Order of two Bloch levels at R in a tetragonal lattice with space group P4₂/nnm

A particle in the infinite continuum has H = −∇² + V, with

V = −0.6 C₁ − 1.5 C₂
C₁ = sin x sin z − sin y sin z
C₂ = cos x cos y cos z

The coordinates are the phases bᵢ·r of the cell's reciprocal basis, so ∇² = ∂x² + ∂y² + 1.5∂z², with energies in units of ħ²b₁²/2m. Reciprocal vectors G = (h, j, l) have integer entries, and |G|² = h² + j² + 1.5l².

At Bloch vector k = (1/2, 0, 1/2), sector A is odd under (x, y, z) → (−x + π, y, −z + π) and (x + π, −y, z + π). Sector B is even under (−x + π, −y + π, z) and (x, −y + π, −z + π). Bound their lowest levels, E_A and E_B, and Δ = E_B − E_A.

Bounds are rounded outwards (lower ones down, upper ones up). Percentages, and bounds on Δ for this V, come from the printed numbers.

Term by term V ≥ −(0.6×2 + 1.5×1) = −2.7, and subdividing the cell proves V ≥ v = −1.51.

Sector A has symmetrized waves of kinetic energy 0.625, 1.625, 1.625, …, of which 16 are needed.

function | kinetic energy t | mean square
f₁ = cos(x/2 + z/2) | 0.625 | 1/2
f₂ = cos(x/2 + z/2) cos y | 1.625 | 1/4
f₃ = sin(x/2 − z/2) sin y | 1.625 | 1/4
f₄ = cos(3x/2 − z/2) | 2.625 | 1/2
f₅ = cos(3x/2 − z/2) cos y | 3.625 | 1/4
f₆ = cos(x/2 − 3z/2) | 3.625 | 1/2
f₇ = cos(x/2 + z/2) cos 2y | 4.625 | 1/4
f₈ = sin(x/2 − z/2) sin 2y | 4.625 | 1/4
f₉ = sin(x/2 + 3z/2) sin y | 4.625 | 1/4
f₁₀ = cos(x/2 − 3z/2) cos y | 4.625 | 1/4
f₁₁ = cos(3x/2 + 3z/2) | 5.625 | 1/2
f₁₂ = cos(3x/2 − z/2) cos 2y | 6.625 | 1/4
f₁₃ = cos(3x/2 + 3z/2) cos y | 6.625 | 1/4
f₁₄ = sin(x/2 + 3z/2) sin 2y | 7.625 | 1/4
f₁₅ = cos(x/2 − 3z/2) cos 2y | 7.625 | 1/4
f₁₆ = cos(3x/2 + 3z/2) cos 2y | 9.625 | 1/4

C₁f₁ = −(1/4) f₁ + (1/2) f₃ + (1/4) f₄ + (1/4) f₆ − (1/2) f₉ − (1/4) f₁₁
C₂f₁ = (1/4) f₂ + (1/4) f₅ + (1/4) f₁₀ + (1/4) f₁₃
Vf₁ = 0.15 f₁ − 0.375 f₂ − 0.3 f₃ − 0.15 f₄ − 0.375 f₅ − 0.15 f₆ + 0.3 f₉ − 0.375 f₁₀ + 0.15 f₁₁ − 0.375 f₁₃
C₁f₂ = −(1/4) f₂ + (1/4) f₅ + (1/4) f₈ + (1/4) f₁₀ − (1/4) f₁₃ − (1/4) f₁₄
C₂f₂ = (1/8) f₁ + (1/8) f₄ + (1/8) f₆ + (1/8) f₇ + (1/8) f₁₁ + (1/8) f₁₂ + (1/8) f₁₅ + (1/8) f₁₆
Vf₂ = −0.1875 f₁ + 0.15 f₂ − 0.1875 f₄ − 0.15 f₅ − 0.1875 f₆ − 0.1875 f₇ − 0.15 f₈ − 0.15 f₁₀ − 0.1875 f₁₁ − 0.1875 f₁₂ + 0.15 f₁₃ + 0.15 f₁₄ − 0.1875 f₁₅ − 0.1875 f₁₆

So f₁ has energy θ = 0.625 + 0.15 = 0.775, and squared couplings (after normalization) w₂ = 0.375²/2 = 0.0703125, w₃ = 0.3²/2 = 0.045, w₄ = 0.15² = 0.0225, w₅ = 0.375²/2 = 0.0703125, w₆ = 0.15² = 0.0225, w₉ = 0.3²/2 = 0.045, w₁₀ = 0.375²/2 = 0.0703125, w₁₁ = 0.15² = 0.0225 and w₁₃ = 0.375²/2 = 0.0703125. Orthogonal to f₁ and f₂, H ≥ t + v ≥ 1.625 − 1.51 = 0.115. So E = 0.032 is a lower bound if the Schur complement of H − E on f₁ and f₂ is nonnegative. Each other function lowers that by at most the product of its couplings over t + v − E, which leaves 1/2 × [[a, b], [b, c]], with
a = 0.743 − 0.045/0.083 − 0.0225/1.083 − 0.0928125/2.083 − 0.1153125/3.083 − 0.0225/4.083 − 0.0703125/5.083 ≥ 0.0787
c = 0.8715 − (9/256)/1.083 − (297/6400)/2.083 − (513/12800)/3.083 − (9/256)/4.083 − (369/12800)/5.083 − (369/12800)/6.083 − (9/512)/8.083 ≥ 0.7825
|b| = |−0.1875 − 0.028125/1.083 − 0.05625/2.083 − 0.028125/3.083 + 0.028125/4.083 + 0.028125/5.083| ≤ 0.2372
As a > 0 and ac ≥ b², E_A ≥ 0.032. From above, f₁ + u f₂ has energy (0.775 − 0.375 u + 0.8875 u²)/(1 + 0.5 u²), and u = 0.35 gives E_A ≤ 0.710.

Sector B starts at t = 0.625, 1.625, 1.625, …, of which 16 are needed.

function | t | mean square
g₁ = sin(x/2 + z/2) + cos(x/2 − z/2) | 0.625 | 1
g₂ = sin(x/2 + z/2) sin y + cos(x/2 − z/2) sin y | 1.625 | 1/2
g₃ = sin(x/2 + z/2) cos y − cos(x/2 − z/2) cos y | 1.625 | 1/2
g₄ = cos(3x/2 + z/2) − sin(3x/2 − z/2) | 2.625 | 1
g₅ = cos(3x/2 + z/2) cos y + sin(3x/2 − z/2) cos y | 3.625 | 1/2
g₆ = cos(x/2 + 3z/2) + sin(x/2 − 3z/2) | 3.625 | 1
g₇ = sin(x/2 + z/2) sin 2y − cos(x/2 − z/2) sin 2y | 4.625 | 1/2
g₈ = sin(x/2 + z/2) cos 2y + cos(x/2 − z/2) cos 2y | 4.625 | 1/2
g₉ = cos(x/2 + 3z/2) cos y − sin(x/2 − 3z/2) cos y | 4.625 | 1/2
g₁₀ = cos(x/2 + 3z/2) sin y + sin(x/2 − 3z/2) sin y | 4.625 | 1/2
g₁₁ = sin(3x/2 + 3z/2) − cos(3x/2 − 3z/2) | 5.625 | 1
g₁₂ = cos(3x/2 + z/2) cos 2y − sin(3x/2 − z/2) cos 2y | 6.625 | 1/2
g₁₃ = sin(3x/2 + 3z/2) cos y + cos(3x/2 − 3z/2) cos y | 6.625 | 1/2
g₁₄ = cos(x/2 + 3z/2) cos 2y + sin(x/2 − 3z/2) cos 2y | 7.625 | 1/2
g₁₅ = cos(x/2 + 3z/2) sin 2y − sin(x/2 − 3z/2) sin 2y | 7.625 | 1/2
g₁₆ = sin(3x/2 + 3z/2) cos 2y − cos(3x/2 − 3z/2) cos 2y | 9.625 | 1/2

C₁g₁ = (1/4) g₁ − (1/2) g₂ − (1/4) g₄ − (1/4) g₆ + (1/2) g₁₀ − (1/4) g₁₁
C₂g₁ = −(1/4) g₃ + (1/4) g₅ + (1/4) g₉ + (1/4) g₁₃
Vg₁ = −0.15 g₁ + 0.3 g₂ + 0.375 g₃ + 0.15 g₄ − 0.375 g₅ + 0.15 g₆ − 0.375 g₉ − 0.3 g₁₀ + 0.15 g₁₁ − 0.375 g₁₃
C₁g₃ = (1/4) g₃ + (1/4) g₅ + (1/4) g₇ + (1/4) g₉ − (1/4) g₁₃ + (1/4) g₁₅
C₂g₃ = −(1/8) g₁ − (1/8) g₄ − (1/8) g₆ − (1/8) g₈ + (1/8) g₁₁ − (1/8) g₁₂ − (1/8) g₁₄ + (1/8) g₁₆
Vg₃ = 0.1875 g₁ − 0.15 g₃ + 0.1875 g₄ − 0.15 g₅ + 0.1875 g₆ − 0.15 g₇ + 0.1875 g₈ − 0.15 g₉ − 0.1875 g₁₁ + 0.1875 g₁₂ + 0.15 g₁₃ + 0.1875 g₁₄ − 0.15 g₁₅ − 0.1875 g₁₆

Here θ = 0.625 − 0.15 = 0.475, and w₂ = 0.3²/2 = 0.045, w₃ = 0.375²/2 = 0.0703125, w₄ = 0.15² = 0.0225, w₅ = 0.375²/2 = 0.0703125, w₆ = 0.15² = 0.0225, w₉ = 0.375²/2 = 0.0703125, w₁₀ = 0.3²/2 = 0.045, w₁₁ = 0.15² = 0.0225 and w₁₃ = 0.375²/2 = 0.0703125. Keeping g₁ and g₃, with E = −0.017 below 1.625 − 1.51:
a = 0.492 − 0.045/0.132 − 0.0225/1.132 − 0.0928125/2.132 − 0.1153125/3.132 − 0.0225/4.132 − 0.0703125/5.132 ≥ 0.0317
c = 0.746 − (9/256)/1.132 − (297/6400)/2.132 − (513/12800)/3.132 − (9/256)/4.132 − (369/12800)/5.132 − (369/12800)/6.132 − (9/512)/8.132 ≥ 0.6593
|b| = |0.1875 − 0.028125/1.132 − 0.05625/2.132 − 0.028125/3.132 + 0.028125/4.132 + 0.028125/5.132| ≤ 0.1396
As a > 0 and ac ≥ b², E_B ≥ −0.017. From above, g₁ + u g₃ has energy (0.475 + 0.375 u + 0.7375 u²)/(1 + 0.5 u²), and u = −0.35 gives E_B ≤ 0.410.

So far −0.727 ≤ Δ ≤ 0.378, which leaves the order open. Now let P project on a sector's n functions of least kinetic energy, listed above or not. Ritz's upper bound ignores the rest. Schur's lower bound keeps the couplings to them, but lowers V to −1.51 among them. Aronszajn's lowers W = V + 1.51 ≥ 0 to WP(PWP)⁻¹PW, and also bounds the second level, which Temple's inequality needs.

sector | n | Ritz (upper) | Schur | Aronszajn | Temple | (upper − best lower)/splitting | time
A | 1 | 0.78 | −0.05 | 0.02 | no bound | 287% | 4 ms
A | 3 | 0.68 | 0.46 | 0.49 | −0.04 | 72% | 4 ms
A | 7 | 0.610 | 0.544 | 0.548 | 0.400 | 23% | 4 ms
A | 17 | 0.5688 | 0.5647 | 0.5649 | 0.5434 | 1.5% | 4 ms
A | 41 | 0.56568 | 0.56547 | 0.56547 | 0.56336 | 0.079% | 8 ms
A | 91 | 0.56549753 | 0.56549675 | 0.56549676 | 0.56548099 | 0.00029% | 16 ms
B | 1 | 0.48 | −0.13 | −0.05 | no bound | 200% | 3 ms
B | 3 | 0.38 | 0.25 | 0.26 | −0.13 | 45% | 3 ms
B | 7 | 0.348 | 0.280 | 0.285 | 0.086 | 24% | 3 ms
B | 17 | 0.3025 | 0.2997 | 0.2998 | 0.2841 | 1.0% | 4 ms
B | 41 | 0.30042 | 0.30023 | 0.30024 | 0.29812 | 0.068% | 7 ms
B | 91 | 0.30025569 | 0.30025532 | 0.30025532 | 0.30024701 | 0.00014% | 18 ms

Hence −0.26524221 ≤ Δ ≤ −0.26524107, and B is lower. Among all the levels at this k (uncertified), E_A is shared by bands 3 and 4 and E_B is shared by bands 1 and 2.

First-order perturbation theory gives Δ = −0.3. Second order gives 0.775 − 0.1153125/1 − 0.0225/2 − 0.0928125/3 − 0.1153125/4 − 0.0225/5 − 0.0703125/6 ≈ 0.5725 for A, which is provably too high, by about 2.6% of |Δ|. For B it gives 0.475 − 0.1153125/1 − 0.0225/2 − 0.0928125/3 − 0.1153125/4 − 0.0225/5 − 0.0703125/6 ≈ 0.2725, which is provably too low, by about 10% of |Δ|.

With λV in place of V, second order predicts Δ ≈ −0.3 λ.

λ | predicted | certified Δ
−1 | 0.300 | [0.265, 0.266]
0.25 | −0.0750 | [−0.0744, −0.0743]
0.5 | −0.150 | [−0.146, −0.145]
1 | −0.300 | [−0.266, −0.265]
2 | −0.600 | [−0.400, −0.399]
4 | −1.20 | [−0.405, −0.404]